Rydberg blockade on a 27-site patch of the kagome lattice, at detuning Δ = 1.5

27 atoms sit on a triangular grid of spacing 1 (dots are empty):
 .   1   2   .   .   3   4   .
   .   5   .   .   .   6   .
 .   7   8   9  10  11  12   .
   .   .  13   .  14   .   .
15  16  17  18  19  20  21  22
   .  23   .  24   .  25   .
 .   .   .  26  27   .   .   .
A radius of 1.9 blockades 69 pairs. No such pair may be doubly excited. In units of half the Rabi frequency, H = −Σ σˣᵢ − Δk on the allowed configurations, where k counts excited atoms and Δ = 1.5. Bound the lowest energy E₀.

Bounds, including those on Hψ/ψ, ⟨k⟩ and the cliques' levels, are rounded outwards (lower ones down, upper ones up). Widths come from the printed bounds.

Keeping the blockade only inside the cliques {1,7}, {2,5,8}, {3,4,6}, {9,10,13}, {11,12}, {14,19,20}, {15,16,23}, {17,18,24}, {21,22,25}, {26,27} enlarges the space, which can only lower the energy. Each clique is then a superatom whose drive grows as √size, with lowest level −(1.5 + √(2.25 + 4×3))/2 > −2.638 and −(1.5 + √(2.25 + 4×2))/2 > −2.351, so E₀ ≥ −7×2.638 − 3×2.351 = −25.519.

Off-diagonal elements are ≤ 0, so E₀ ≥ min Hψ/ψ for any ψ > 0 (Barta). The N(k) configurations with k excitations leave at most F(k) atoms free to be excited. Take ψ = 0.95ᵏ. Then Hψ/ψ (last column) is lowest for an excited set that leaves the most free:
k | N | such a set | its free atoms | F | −k/0.95 − 1.5k − 0.95F ≥
0 | 1 | {} | {1…27} | 27 | −25.65
1 | 27 | {15} | {1…14,17…22,24,25,26,27} | 24 | −25.36
2 | 282 | {15,22} | {1…14,17,18,19,20,24,26,27} | 21 | −25.06
3 | 1479 | {2,7,15} | {3,4,6,9,10,11,12,14,17…22,24,25,26,27} | 18 | −24.76
4 | 4222 | {2,7,15,17} | {3,4,6,9,10,11,12,14,19,20,21,22,25,26,27} | 15 | −24.47
5 | 6673 | {2,7,15,17,26} | {3,4,6,9,10,11,12,14,19,20,21,22,25} | 13 | −25.12
6 | 5782 | {2,7,9,15,17,26} | {3,4,6,11,12,19,20,21,22,25} | 10 | −24.82
7 | 2729 | {2,7,9,15,17,19,26} | {3,4,6,11,12,21,22} | 7 | −24.52
8 | 741 | {2,7,9,15,17,19,22,26} | {3,4,6,11,12} | 5 | −25.18
9 | 126 | {1,3,8,10,12,18,20,22,27} | {15,16} | 2 | −24.88
10 | 10 | {1,3,8,10,12,15,18,20,22,27} | {} | 0 | −25.53
So this ψ gives E₀ ≥ −25.65. From above, ψ = 2.3ᵏ weights the rows by N×5.29ᵏ, mostly k = 5 (1.8%), k = 6 (8.4%), k = 7 (21.0%), k = 8 (30.1%), k = 9 (27.1%) and k = 10 (11.4%). The unrounded weights give ⟨k⟩ ≥ 8.056, so E₀ ≤ −(1.5 + 2/2.3)⟨k⟩ ≤ −19.08.

Now let ψ be any function of k. Barta gives E₀ ≥ −24.86 if every ratio r(k) = ψ(k+1)/ψ(k) has F(k)r(k) ≤ 24.86 − 1.5k − k/r(k−1). Rounding each down:
  r(0) = 24.86/27 → 0.92
  r(1) = (24.86 − 1.5 − 1/0.92)/24 → 0.928
  r(2) = (24.86 − 3 − 2/0.928)/21 → 0.938
  r(3) = (24.86 − 4.5 − 3/0.938)/18 → 0.953
  r(4) = (24.86 − 6 − 4/0.953)/15 → 0.977
  r(5) = (24.86 − 7.5 − 5/0.977)/13 → 0.941
  r(6) = (24.86 − 9 − 6/0.941)/10 → 0.948
  r(7) = (24.86 − 10.5 − 7/0.948)/7 → 0.996
  r(8) = (24.86 − 12 − 8/0.996)/5 → 0.965
  r(9) = (24.86 − 13.5 − 9/0.965)/2 → 1.016
and finally 24.86 − 15 − 10/1.016 ≈ 0.017 ≥ 0. This is a tridiagonal eigenproblem with squared off-diagonals (k+1)F(k) = 27, 48, 63, 72, 75, 78, 70, 56, 45, 20. Rayleigh's upper bound replaces F(k) by its mean (k+1)N(k+1)/N(k), giving 27, 2²×282/27 ≈ 41.8, 3²×1479/282 ≈ 47.2, 4²×4222/1479 ≈ 45.7, 5²×6673/4222 ≈ 39.5, 6²×5782/6673 ≈ 31.2, 7²×2729/5782 ≈ 23.1, 8²×741/2729 ≈ 17.4, 9²×126/741 ≈ 13.8, 10²×10/126 ≈ 7.94.

Or each excited atom brings its own factor:
atoms | neighbours | factor | true occupation ≈
15, 22 | 15: {16,23} | 1.05 | 0.78
1, 4 | 1: {2,5,7} | 1.05 | 0.03
2, 3 | 2: {1,5,8} | 1.05 | 0.74
26, 27 | 26: {18,23,24,27} | 1.05 | 0.36
5, 6 | 5: {1,2,7,8,9} | 0.5 | 0.01
7, 12 | 7: {1,5,8,13,16} | 1.05 | 0.74
16, 21 | 16: {7,13,15,17,23} | 1.05 | 0.01
23, 25 | 23: {15,16,17,18,26} | 0.5 | 0.004
8, 11 | 8: {2,5,7,9,13,17} | 1.05 | 0.01
9, 10 | 9: {5,8,10,13,14,18} | 1.05 | 0.36
17, 20 | 17: {8,13,16,18,23,24} | 1.05 | 0.67
24 | 24: {17,18,19,20,26,27} | 0.5 | 0.001
13, 14 | 13: {7,8,9,10,16,17,18,19} | 0.5 | 0.001
18, 19 | 18: {9,13,14,17,19,23,24,26} | 1.05 | 0.08
Of the 22,072 configurations, none is worse than the first of these three:
  {2,3,7,9,12,15,17,19,22,26} excited, none free: −15 − 10/1.05 ≥ −24.524
  {2,3,7,9,12,15,17,20,22,26} excited, none free: −15 − 10/1.05 ≥ −24.524
  {2,4,7,9,11,15,17,19,21,26} excited, none free: −15 − 10/1.05 ≥ −24.524
So E₀ ≥ −24.524, against −25.65 with one factor.

Barta's and Rayleigh's bounds, each optimized separately, with parameters counted after symmetry and widths relative to the 5.9652 that driving provably gains below −15:
  ψ(k), from the two tridiagonal eigenvalues (10 parameters): [−24.8556, −19.2037], 95%
  a factor per excited atom (14 parameters, 0.2 s): [−24.5153, −20.9040], 61%
  × a function of k (23 parameters, 0.2 s): [−23.4071, −20.9064], 42%
  × a factor per free atom (36 parameters, 1 s): [−21.6182, −20.9519], 11%
  × pair factors at distance 2 in the blockade graph (92 parameters, 36 s): [−21.1547, −20.9588], 3.3%
  eigenvector (all 22,072 configurations, 0.1 s): [−20.9653, −20.9652]

Eigenvectors also give E₀ ≥ −19.1312 at Δ = 1.25 and −22.9095 at 1.75. By concavity in Δ, the ground state's ⟨k⟩ lies between 4(20.9652 − 19.1312) = 7.336 and 4(22.9095 − 20.9652) = 7.7772.